Density-matrix bounds for BeS⁻ as its bond stretches, (7e, 7o)

The bond length is set to r = 1.5, 1.82, 2.2, 2.6, 3.1, 3.6 and 4.6 Å. At each point H is the Coulomb Hamiltonian of 7 electrons in the 7 natural orbitals of a ²A₁ CASSCF/cc-pVTZ solution, with 7 inner orbitals (5 a₁, 1 b₁, 1 b₂) kept full. This finite model is defined by its integrals in double precision, and its lower bounds say nothing about the continuum.

Orbitals at 1.82 Å (C2v labels; main atomic weights; outer means beyond the valence shells):
1 (b₁), 2 (b₂): S 3pπ
3 (a₁): σ on S; S 3p 79%, S 3s 10%
4 (a₁): σ on Be; Be 2s 60%, Be 2p 28%
5 (b₁), 6 (b₂): partly outer π
7 (a₁): outer σ

E(r) is H's lowest doublet eigenvalue, in millihartree (mEh) from −412.221 hartree. The correlation energy will mean its depth below Φ, the high-spin determinant of these orbitals with most weight in that state. How do the lower bounds hold up along this path, and what do they prove about its shape?

Energy bounds are rounded outwards (lower ones down, upper ones up). The gaps and percentages that follow come from the printed numbers.

⟨H⟩ is linear in the one- and two-electron density matrices (the moments), so its minimum under conditions that every state obeys is a lower bound, here certified in interval arithmetic. The minimizing moments are called the optimum. With annihilators a, occupations n = a†a and their total N, ⟨B†B⟩ ≥ 0 for any linear combination B of monomials aa (D), a†a† (Q) or a†a (G). For aaa (T1) or a†aa (T2), the three-electron terms cancel in ⟨B†B + BB†⟩ ≥ 0. With S_z = S = 1/2, the sum rules are ⟨X(N↑ − 4)⟩ = ⟨X(N↓ − 3)⟩ = ⟨XS₊⟩ = 0 for X = 1 or a†a.

Full CI gives the trial state Ψ (²A₁), which is numerically exact, so the gaps below are the lower bounds' own slack.
r | natural occupations | weight of Φ | correlation energy | E ≤
1.5 Å | 1.98 1.98 1.97 1.00 0.03 0.03 0.02 | 0.96 | 55.1 | 6.890
1.82 Å | 1.97 1.97 1.96 1.00 0.03 0.03 0.02 | 0.96 | 57.0 | −57.154
2.2 Å | 1.97 1.97 1.95 1.00 0.04 0.04 0.03 | 0.95 | 62.0 | −22.975
2.6 Å | 1.96 1.96 1.92 1.01 0.06 0.04 0.04 | 0.91 | 70.6 | 30.071
3.1 Å | 1.98 1.98 1.91 1.00 0.09 0.02 0.02 | 0.92 | 46.2 | 68.007
3.6 Å | 1.99 1.99 1.91 1.00 0.08 0.01 0.01 | 0.94 | 35.4 | 77.457
4.6 Å | 1.99 1.99 1.90 1.00 0.10 0.01 0.01 | 0.94 | 34.6 | 83.192

Lower bounds, with each gap as a share of the correlation energy:
r | DQ | DQG | DQG+T1 | DQG+T1+T2
1.5 Å | −240 (448%) | 2.10 (8.7%) | 5.722 (2.1%) | 6.761 (0.23%)
1.82 Å | −322 (465%) | −62.27 (9.0%) | −58.511 (2.4%) | −57.318 (0.29%)
2.2 Å | −331 (497%) | −28.45 (8.8%) | −24.890 (3.1%) | −23.207 (0.37%)
2.6 Å | −363 (557%) | 23.04 (10%) | 26.99 (4.4%) | 29.633 (0.62%)
3.1 Å | −236 (658%) | 64.17 (8.3%) | 66.548 (3.2%) | 67.899 (0.23%)
3.6 Å | −200 (784%) | 76.058 (4.0%) | 76.925 (1.5%) | 77.421 (0.10%)
4.6 Å | −221 (879%) | 82.561 (1.8%) | 82.950 (0.70%) | 83.169 (0.066%)
mean seconds | 0.3 | 0.6 | 1.2 | 6.9

Next is the DQG optimum, uncertified. An eigenvalue is the least value of a condition's mean square over B with coefficients of norm 1 (– if above −10⁻⁵).
r | DQG gap | largest difference from Ψ's occupations | T1 eigenvalue | T2 eigenvalue | gap closed by T1
1.5 Å | 4.79 | 0.0060 | −0.0062 | −0.0093 | 76%
1.82 Å | 5.116 | 0.0070 | −0.0076 | −0.011 | 73%
2.2 Å | 5.475 | 0.0094 | −0.0086 | −0.012 | 65%
2.6 Å | 7.031 | 0.023 | −0.011 | −0.016 | 56%
3.1 Å | 3.837 | 0.067 | −0.0059 | −0.0099 | 62%
3.6 Å | 1.399 | 0.020 | −0.0031 | −0.0072 | 62%
4.6 Å | 0.631 | 0.0060 | −0.0020 | −0.0052 | 62%

At 1.82 Å, Ψ has the leading weights |2221000⟩ 0.957, |1121110⟩ 0.0068, |1211101⟩ 0.0063 (digits are occupations of that point's natural orbitals, in order). The DQG optimum violates T1, for example on orbitals 3 [σ on S], 5, 6 [partly outer π] and 7 [outer σ]. Take B₁ = a₇↑a₆↓a₆↑, B₂ = a₇↑a₅↓a₅↑ and B₃ = a₇↑a₃↓a₃↑ (braces are anticommutators).
rounded mean of | Ψ | DQG
{B₁†, B₁} = n₆↑n₆↓n₇↑ + (1−n₆↑)(1−n₆↓)(1−n₇↑) = 1 − n₆↑ − n₆↓ − n₇↑ + n₆↑n₆↓ + n₆↑n₇↑ + n₆↓n₇↑ | 0.969 | 0.970
{B₂†, B₂} = n₅↑n₅↓n₇↑ + (1−n₅↑)(1−n₅↓)(1−n₇↑) | 0.969 | 0.970
{B₃†, B₃} = n₃↑n₃↓n₇↑ + (1−n₃↑)(1−n₃↓)(1−n₇↑) | 0.008 | 0.004
{B₁†, B₂} = [n₇↑ + (1−n₇↑)]a†₆↑a†₆↓a₅↓a₅↑ = a†₆↑a†₆↓a₅↓a₅↑ | 0.005 | 0.002
{B₁†, B₃} = [n₇↑ + (1−n₇↑)]a†₆↑a†₆↓a₃↓a₃↑ = a†₆↑a†₆↓a₃↓a₃↑ | −0.057 | −0.067
{B₂†, B₃} = [n₇↑ + (1−n₇↑)]a†₅↑a†₅↓a₃↓a₃↑ = a†₅↑a†₅↓a₃↓a₃↑ | −0.057 | −0.067
For B = B₁ + B₂ + 10B₃, the last column gives ⟨B†B + BB†⟩ = 0.970 + 0.970 + 100×0.004 + 2×0.002 − 20×0.067 − 20×0.067 = −0.336, against 0.468 in Ψ. Alone, this 3×3 block gives E ≥ −61.85, closing 8.2% of the gap.

That optimum also violates T2, for example on orbitals 1 [S 3pπ], 3 [σ on S], 5 [partly outer π] and 7 [outer σ]. Take B₁ = a†₅↑a₅↓a₃↓ and B₂ = a†₇↑a₅↓a₁↓.
rounded mean of | Ψ | DQG
{B₁†, B₁} = n₃↓(1−n₅↑)n₅↓ + (1−n₃↓)n₅↑(1−n₅↓) = n₅↑ − n₃↓n₅↑ + n₃↓n₅↓ − n₅↑n₅↓ | 0.0069 | 0.0058
{B₂†, B₂} = n₁↓n₅↓(1−n₇↑) + (1−n₁↓)(1−n₅↓)n₇↑ | 0.0040 | −0.0005
{B₁†, B₂} = −[n₅↓ + (1−n₅↓)]a†₃↓a†₇↑a₅↑a₁↓ = −a†₃↓a†₇↑a₅↑a₁↓ | 0.0030 | 0.0047
The last column's −0.0005 for B₂ is already impossible, and the cross term makes it worse. For B = B₁ − B₂, ⟨B†B + BB†⟩ = 0.0058 − 0.0005 − 2×0.0047 = −0.0041, against 0.0049 in Ψ. Alone, this 2×2 block gives E ≥ −62.20, closing 1.4% of the gap.

At 2.6 Å, where the DQG gap is largest in mEh, Ψ has the leading weights |2221000⟩ 0.914, |2211100⟩ 0.015, |2201200⟩ 0.0096. The DQG optimum violates T1, for example on orbitals 1, 2 [S 3pπ] and 6 [Be 2pπ]. For B = a₆↓a₂↓a₁↓, {B†, B} = n₁↓n₂↓n₆↓ + (1−n₁↓)(1−n₂↓)(1−n₆↓) = 1 − n₁↓ − n₂↓ − n₆↓ + n₁↓n₂↓ + n₁↓n₆↓ + n₂↓n₆↓ has the mean 0.003 in Ψ, but −0.003 in that optimum. Alone, this inequality gives E ≥ 23.07, closing 0.4% of the gap.

That optimum also violates T2, for example on orbitals 2 [S 3pπ], 3 [σ], 4 [mixed σ], 5 [σ*] and 7 [Be 2pπ]. Take B₁ = a†₇↓a₄↑a₃↑ and B₂ = a†₂↓a₅↑a₄↑.
rounded mean of | Ψ | DQG
{B₁†, B₁} = n₃↑n₄↑(1−n₇↓) + (1−n₃↑)(1−n₄↑)n₇↓ = n₇↓ + n₃↑n₄↑ − n₃↑n₇↓ − n₄↑n₇↓ | 0.943 | 0.944
{B₂†, B₂} = (1−n₂↓)n₄↑n₅↑ + n₂↓(1−n₄↑)(1−n₅↑) | 0.004 | 0.000
{B₁†, B₂} = −[n₄↑ + (1−n₄↑)]a†₂↓a†₃↑a₇↓a₅↑ = −a†₂↓a†₃↑a₇↓a₅↑ | −0.048 | −0.062
In the last column B₂ has a mean square of about zero, which by Cauchy–Schwarz leaves no room for such a cross term. For B = B₁ + 10B₂, ⟨B†B + BB†⟩ = 0.944 + 100×0.000 − 20×0.062 = −0.296, against 0.383 in Ψ. Alone, this 2×2 block gives E ≥ 23.06, closing 0.3% of the gap.

At 4.6 Å, Ψ has the leading weights |2221000⟩ 0.941, |2201200⟩ 0.047, |1121011⟩ 0.0049. The DQG optimum violates T1, for example on orbitals 3 [Be 2sσ], 4 [S 3pσ] and 5 [Be 2pσ]. For B = a₅↓a₄↓a₃↓, {B†, B} = n₃↓n₄↓n₅↓ + (1−n₃↓)(1−n₄↓)(1−n₅↓) = 1 − n₃↓ − n₄↓ − n₅↓ + n₃↓n₄↓ + n₃↓n₅↓ + n₄↓n₅↓ has the rounded mean 0.0000 in Ψ, but −0.0009 in that optimum. Alone, this inequality, the better of two tried, gives E ≥ 82.591, closing 4.8% of the gap.

One point's lower bound and another's upper bound enclose E(4.6 Å) − E(1.82 Å), which the trial energies put at 140.346.
conditions | at least | at most | width over that
DQG | 82.561 − (−57.154) = 139.715 | 83.192 − (−62.27) = 145.462 | 4.1%
DQG+T1 | 82.950 − (−57.154) = 140.104 | 83.192 − (−58.511) = 141.703 | 1.1%
DQG+T1+T2 | 83.169 − (−57.154) = 140.323 | 83.192 − (−57.318) = 140.51 | 0.13%
DQG proves that 1.82 Å is the lowest of these points in this orbital space, whereas DQ cannot rule out 1.5 Å, 2.2 Å, 2.6 Å, 3.1 Å, 3.6 Å or 4.6 Å.